CH₃ torsion in (E)-1-iodopropene: the A–E splitting

The CH₃ group of (E)-1-iodopropene (SMILES C/C=C/I) turns about its C–C bond. In cm⁻¹, on 2π-periodic functions,

H = −6.92 d²/dφ² + V, V = 698(1 − cos 3φ)/2 − 5(1 − cos 6φ)/2.

V was fitted to MP2/def2-TZVP energies along a relaxed scan, and F = 6.92 comes from the reduced moment of inertia; the rounded numbers define H.

H mixes the waves exp(imφ) only within a class of m modulo 3. Let E_A and E_E be the lowest levels for m ≡ 0 and m ≡ 1, and bound δ = E_E − E_A. All claims are about this model, not about experiment.

Bounds, including derived ones, are rounded outwards (lower ones down, upper ones up). Widths, ratios and the difference of two Ritz values come from the printed numbers.

With c = cos 3φ, V = 344 − 349c + 5c² ≥ 0. The positive function exp(bc) has local energy Hψ/ψ = V + 62.28(bc − b²(1 − c²)). At b = 1.52 that is 200.1083 − 254.3344c + 148.8917c², least at c = 0.854, so by Barta's inequality both levels are at least 91.49.

In plane waves the diagonal is 6.92m² + 346.5, and m is coupled to m ± 3 by −174.5 and to m ± 6 by 1.25. For E_E keep the 5 waves m = −5, −2, 1, 4, 7, whose diagonal entries are 519.5, 374.18, 353.42, 457.22, 685.58. The lowest eigenvector of this block is about (0.241, 0.581, 0.667, 0.382, 0.113), and gives E_E ≤ 102.31.

Since V ≥ 0 and E_E ≤ 102.4, on the omitted waves H − E_E is at least the diagonal matrix 6.92m² − 102.4, which is 340.48 at m = −8, 589.6 at m = 10, 734.92 at m = −11 and 1067.08 at m = 13, and larger beyond. Eliminating them (a Schur complement) therefore takes at most Σₘ H_am H_mb/(6.92m² − 102.4) from the block, as a matrix in a and b. The corners lose 174.5²/340.48 + 1.25²/734.92 = 89.435 at m = −5 and 174.5²/589.6 + 1.25²/1067.08 = 51.647 at m = 7; the off-diagonal entries beside them lose −0.641 and −0.370, and the diagonal loses 0.00459 at m = −2 and 0.00265 at m = 4. With 95.28 subtracted from its diagonal, the lowered block has the positive pivots 334.8, 188.6, 97.89, 54.95, 0.74. So E_E ≥ 95.28.

Keeping more waves of least |m| in each class gives:

waves | E_A | E_E | δ | width/final δ | time
1 | ≤ 346.5 | ≤ 353.5 | no bound | – | 1 ms
3 | [−12, 130] | [−439, 134] | [−569, 146] | 270000 | 7 ms
5 | [97.13, 101.31] | [95.28, 102.31] | [−7, 6] | 4800 | 20 ms
7 | [98.972, 99.071] | [98.93, 99.14] | [−0.15, 0.17] | 120 | 30 ms
9 | [98.9992, 99.0004] | [99.0015, 99.0044] | [0.0011, 0.0052] | 1.5 | 40 ms
11 | [98.9994799, 98.9994861] | [99.002170, 99.002190] | [0.002683, 0.002711] | 0.010 | 60 ms
13 | [98.999480758, 98.999480776] | [99.002173508, 99.002173576] | [0.002692732, 0.002692818] | 3.2×10⁻⁵ | 100 ms

With 1 wave the omitted floor, 62.28 at |m| = 3, is not above the rounded upper bound 346.5, so E_A has no Schur bound. Barta's bound misses E_A by 7.5, or 2800 times δ, and the Schur bound overtakes it with 5 waves. The two levels' brackets separate with 9 waves. The difference of two Ritz values is no bound: with 7 waves it is 0.069. For (E)-1-iodopropene the splitting is 80.726 to 80.729 MHz, 0.000389 of the free rotor's value 6.92 cm⁻¹.

Changing one thing at a time:

change | waves | E_A | δ | lower end/0.002692732
CD₃ (F = 4.27) | 17 | [78.426, 78.427] | [6.368×10⁻⁵, 6.369×10⁻⁵] | 0.0236
CT₃ (F = 3.37) | 17 | [69.908, 69.909] | [7.163×10⁻⁶, 7.165×10⁻⁶] | 0.00266
cos 6φ term dropped | 13 | [100.18, 100.19] | [0.00260108, 0.00260124] | 0.966
coefficient 698 lowered to 590 | 13 | [90.497, 90.498] | [0.006944, 0.006945] | 2.58
coefficient 698 raised to 800 | 15 | [106.43, 106.44] | [0.001164, 0.001165] | 0.432

Without the term in cos 6φ H is Mathieu's operator with q = 698/62.28 ≈ 11.2075. The deep-well formula 373.68·√(2/π)·q^(3/4)·exp(−4√q) gives 0.002792, which is 1.07 times the certified 0.00260108.

Gaps and ratios use the printed bounds unless stated. Intermediate decimals and uncertified values are each rounded from full precision. The final splitting is the row with 13 waves.